First hole band in a continuum model of MoTe₂/WSe₂ at 2°

Take a moiré period of 4.5 nm and a mass of 0.6 mₑ, rounded so that a wave p = (h, j), in reciprocal vectors 60° apart, costs 165|p|² = 165(h² + hj + j²) meV. Summing over g = (1, 0), (−1, 1), (0, −1), and with illustrative couplings, one valley's holes see −10 Σ cos(g·r + 140°). K is (1/3, 1/3). With bands E₁(k) ≤ E₂(k) ≤ …, bound the first one's width W and the gap Δ = min E₂ − max E₁.

Bounds not marked as approximate are rounded outwards (lower ones down, upper ones up), scaled squared distances up and margins down. Percentages and bounds on W and Δ come from the printed numbers.

The potential is at least −28.2, so H ≥ 165|p|² − 28.2. Using that on the waves beyond a cutoff, in the Schur complement, gives a lower matrix to set against Ritz's. At Γ and ±K, combine each wave with its turns by 120°, which takes (1, 0) to (−1, 1), and by 240°, weighted by 1, ωᵐ and ω²ᵐ, with ω = exp(2πi/3). H conserves this rotation index m, and the waves with |p|² ≤ 1/3 give these small matrices:

k | m | diagonal entry | lowest level ≤ | with more waves
Γ | 0 | 0 | 0 | [−1.0, −0.9]
Γ | 1 | – | – | [159.7, 159.8]
Γ | 2 | – | – | [159.7, 159.8]
K | 0 | 55 − 10 cos 140° ≈ 62.66 | 62.7 | [62.1, 62.2]
K | 1 | 55 − 10 cos 260° ≈ 56.74 | 56.8 | [56.5, 56.6]
K | 2 | 55 − 10 cos 20° ≈ 45.603 | 45.7 | [44.9, 45.0]

Time reversal gives −K the levels of K, with m = 1 and 2 exchanged. In the whole zone |k| ≤ 1/√3, and one lower matrix serves for all levels below 157 if the omitted waves lie higher:

waves | omitted waves at least | upper − lower for E₁ and E₂ at the corners
13 | 165(√4 − 1/√3)² − 28.2 ≈ 306 | up to about 0.18
19 | 165(√7 − 1/√3)² − 28.2 ≈ 678 | up to about 0.00020

The symmetry k → −k, the rotations and a mirror with complex conjugation leave 1/12 of the zone, a triangle with corners Γ = (0, 0), M = (1/2, 0) and K = (1/3, 1/3). Cut it into cells, and let μ ≤ E₁ be the lower matrix's least eigenvalue. For any point c, μ − 165|k − c|² is concave in k, so its least value at the corners bounds the whole cell. With rounded entries, four triangles give E₁ ≥ −1.2:

corners | μ there | c | 165 × squared distance to c | least difference
Γ, (1/4, 0), (1/12, 1/12) | −1.0, 9.2, 2.4 | Γ | 0, 10.4, 3.5 | −1.2
(1/12, 1/12), (1/4, 0), (1/6, 1/6) | 2.4, 9.2, 12.5 | (1/12, 1/12) | 0, 3.5, 3.5 | 2.4
(1/6, 1/6), M, K | 12.5, 35.0, 44.9 | (1/6, 1/6) | 0, 13.8, 13.8 | 12.5
(1/4, 0), M, (1/6, 1/6) | 9.2, 35.0, 12.5 | (1/4, 0) | 0, 10.4, 3.5 | 9.0

From above, freeze each cell's lowest state at its centre. Its energy is convex in k, so the corners prove E₁ ≤ 51.3:

corners | frozen state's energy there
Γ, M, (1/6, 1/6) | −0.6, 39.8, 12.7
(1/6, 1/6), (1/3, 1/12), (1/4, 1/4) | 12.7, 22.7, 29.4
(1/4, 1/4), (1/3, 1/12), K | 29.3, 23.1, 51.3
(1/3, 1/12), M, K | 24.5, 37.3, 50.3

E₂ is bounded from below like E₁, after adding to the lower matrix a large multiple of the projector on the centre's lowest state, which has rank one. Conversely, E₁ ≤ −0.93600 at Γ, E₁ ≥ 44.93730 at K and E₂ ≤ 45.68427 at M, so Δ ≤ 0.74697 and W ≥ 45.87330. The slack is the distance to that, as a share of it. Now bisect the worst cell repeatedly, each half keeping its parent's bound if that is better. Here the corner values and distances aren't rounded.

triangles, at most | min E₁ ≥ | max E₁ ≤ | min E₂ ≥ | W ≤ | slack | time
4 | −1.0 | 51.3 | 41.7 | 52.3 | 14% | 58 ms
16 | −0.94 | 45.41 | 45.15 | 46.35 | 1.0% | 0.2 s
64 | −0.93657 | 44.93745 | 45.68390 | 45.87402 | 0.0016% | 0.8 s

So 45.87330 ≤ W ≤ 45.87402 and 0.74645 ≤ Δ ≤ 0.74697 meV. The band is isolated, with Δ/W ≥ 0.016, and has m = 0, 2 and 1 at Γ, K and −K.

As the amplitude varies from its 10 meV, these are the lowest state's m and the least margin by which it lies below the next:

amplitude | Γ | K | −K
2 | 0, by 163 | 2, by 2.2 | 1, by 2.2
6 | 0, by 159 | 2, by 6.8 | 1, by 6.8
20 | 0, by 150 | 2, by 24 | 1, by 24
60 | 0, by 161 | 2, by 79 | 1, by 79